Ground-state energy in 3 dimensions of jellium with the logarithmic repulsion −ln r

Identical classical particles lie in 3 dimensions at mean density 1, with the pair energy v(r) = −ln r. A uniform neutralizing background removes the k = 0 Fourier component. Bound e₀, the infimum of the energy per particle e over all periodic configurations, with any cell and any number of particles in it.

Bounds are rounded outwards (lower ones down, upper ones up). Gaps come from the printed bounds, and shares of the slack are rounded so that they add up.

The potential is a mixture of Gaussians, v = ∫ exp(−τr²) dμ with dμ = dτ/(2τ), up to a constant. Each is positive and has a positive transform, so it contributes at least the larger of 0 and [(π/τ)^(3/2) − 1]/2, before the background is subtracted. So split v at τ = π into the narrow part s = ½E₁(πr²) and the wide part w, with ŵ(k) = ∫₀^π (π/τ)^(3/2) exp(−π²k²/τ) dμ. Poisson summation gives
e = b + ½ Σ n s(r) + ½ Σ m ŵ(k),
where n is the mean number of partners at distance r, m ≥ 0 is the Bragg intensity at |k| > 0 (1 for each reciprocal vector of a lattice), and transforms use exp(−2πik·x). Both sums are nonnegative, as in Onsager's argument, so e₀ ≥ b = [−ŝ(0) − w(0)]/2 ≈ (−0.3333333 − 0.8609728)/2, which rounds down to −0.597154.

Crystals, with both sums taken over all shells and their tails bounded:
crystal | first two r (n) | ½ Σ n s | first two k (m) | ½ Σ m ŵ | e, at most
bcc | 1.091 (8), 1.26 (6) | 0.01213 | 1.122 (12), 1.587 (6) | 0.01621 | −0.56881
fcc | 1.122 (12), 1.587 (6) | 0.01199 | 1.091 (8), 1.26 (6) | 0.01649 | −0.56867
ideal hcp | 1.122 (12), 1.587 (6) | 0.011994 | 1.029 (1.5), 1.091 (2) | 0.016524 | −0.56863
A15 | 1 (1.5), 1.118 (6) | 0.012715 | 1 (1.5), 1.118 (6) | 0.017431 | −0.56700
simple cubic | 1 (6), 1.414 (12) | 0.01716 | 1 (6), 1.414 (12) | 0.02452 | −0.55547
diamond | 0.866 (4), 1.414 (12) | 0.030986 | 0.866 (4), 1.414 (12) | 0.048587 | −0.51758

The sums can't both be small. For any radial Schwartz function g, Σ n g(r) − Σ m ĝ(k) = ĝ(0) − g(0), so g ≤ s and ĝ ≥ −ŵ give Cohn and Kumar's bound e₀ ≥ b + [ĝ(0) − g(0)]/2. One shell, the same in r and k, satisfies this identity for every cubic in x = πr² times e⁻ˣ if 8x² − 42x + 35 = 0 and n = m = eˣ/((4/3)x − 1). The larger root is x = 4.211, so r = 1.1578 and n = 14.61. A cubic can thus gain at most (14.61/2)(0.001465 + 0.001951), which rounds up to 0.0250. With x = πr² and y = πk², the transform takes x, x², x³ times e⁻ˣ to 1.5 − y, 3.75 − 5y + y², 13.125 − 26.25y + 10.5y² − y³ times e⁻ʸ. So
g = (−0.0496 + 0.0113x + 0.0239x² − 0.00434x³) e⁻ˣ has
ĝ = (1.25×10⁻⁵ − 0.016875y − 0.02167y² + 0.00434y³) e⁻ʸ.
Interval arithmetic proves both inequalities for this pair, which gains 0.02480625: e₀ ≥ −0.5724.

Optimized polynomials, verified in the same way. Gaps are relative to the unit coupling. The shells (uncertified) are the first with a weight over 0.001 in the relaxed optimum, the cheapest n, m ≥ 0 that obey Poisson's formula to that degree. No configuration need have them.
degree | r (n) | k (m) | lower bound | gap | seconds
3 | 1.158 (14.6) | 1.158 (14.6) | −0.57220 | 0.34% | 0.04
7 | 1.144 (13.5), 1.918 (33.5) | 1.144 (13.5), 1.918 (33.5) | −0.57092 | 0.21% | 0.07
11 | 1.142 (13.4), 1.886 (27.8) | 1.142 (13.4), 1.886 (27.8) | −0.57082 | 0.20% | 0.08
19 | 1.142 (13.4), 1.871 (25) | 1.142 (13.4), 1.871 (25) | −0.57078 | 0.20% | 0.1
31 | 1.142 (13.4), 1.871 (24.9) | 1.142 (13.4), 1.871 (24.9) | −0.57078 | 0.20% | 0.2
So −0.57078 ≤ e₀ ≤ −0.56881.

On the bcc crystal, the slack n (s − g)/2 or m (ŵ + ĝ)/2 of the last g is shared as 25.3% at r = 1.091, 37.4% at r = 1.26, 2.5% at r = 1.782, 5.5% at k = 1.122, 26.3% at k = 1.587, 1.0% at k = 1.944 and 2.0% farther out.

With the g of degree 31, Σ n (s − g) is at most twice the gap of 0.00197 in any configuration at least as good as the best crystal here. For r ≤ 0.9, s − g ≥ 0.0063, so a particle averages at most 0.63 partners there, where an ideal gas has 3.1.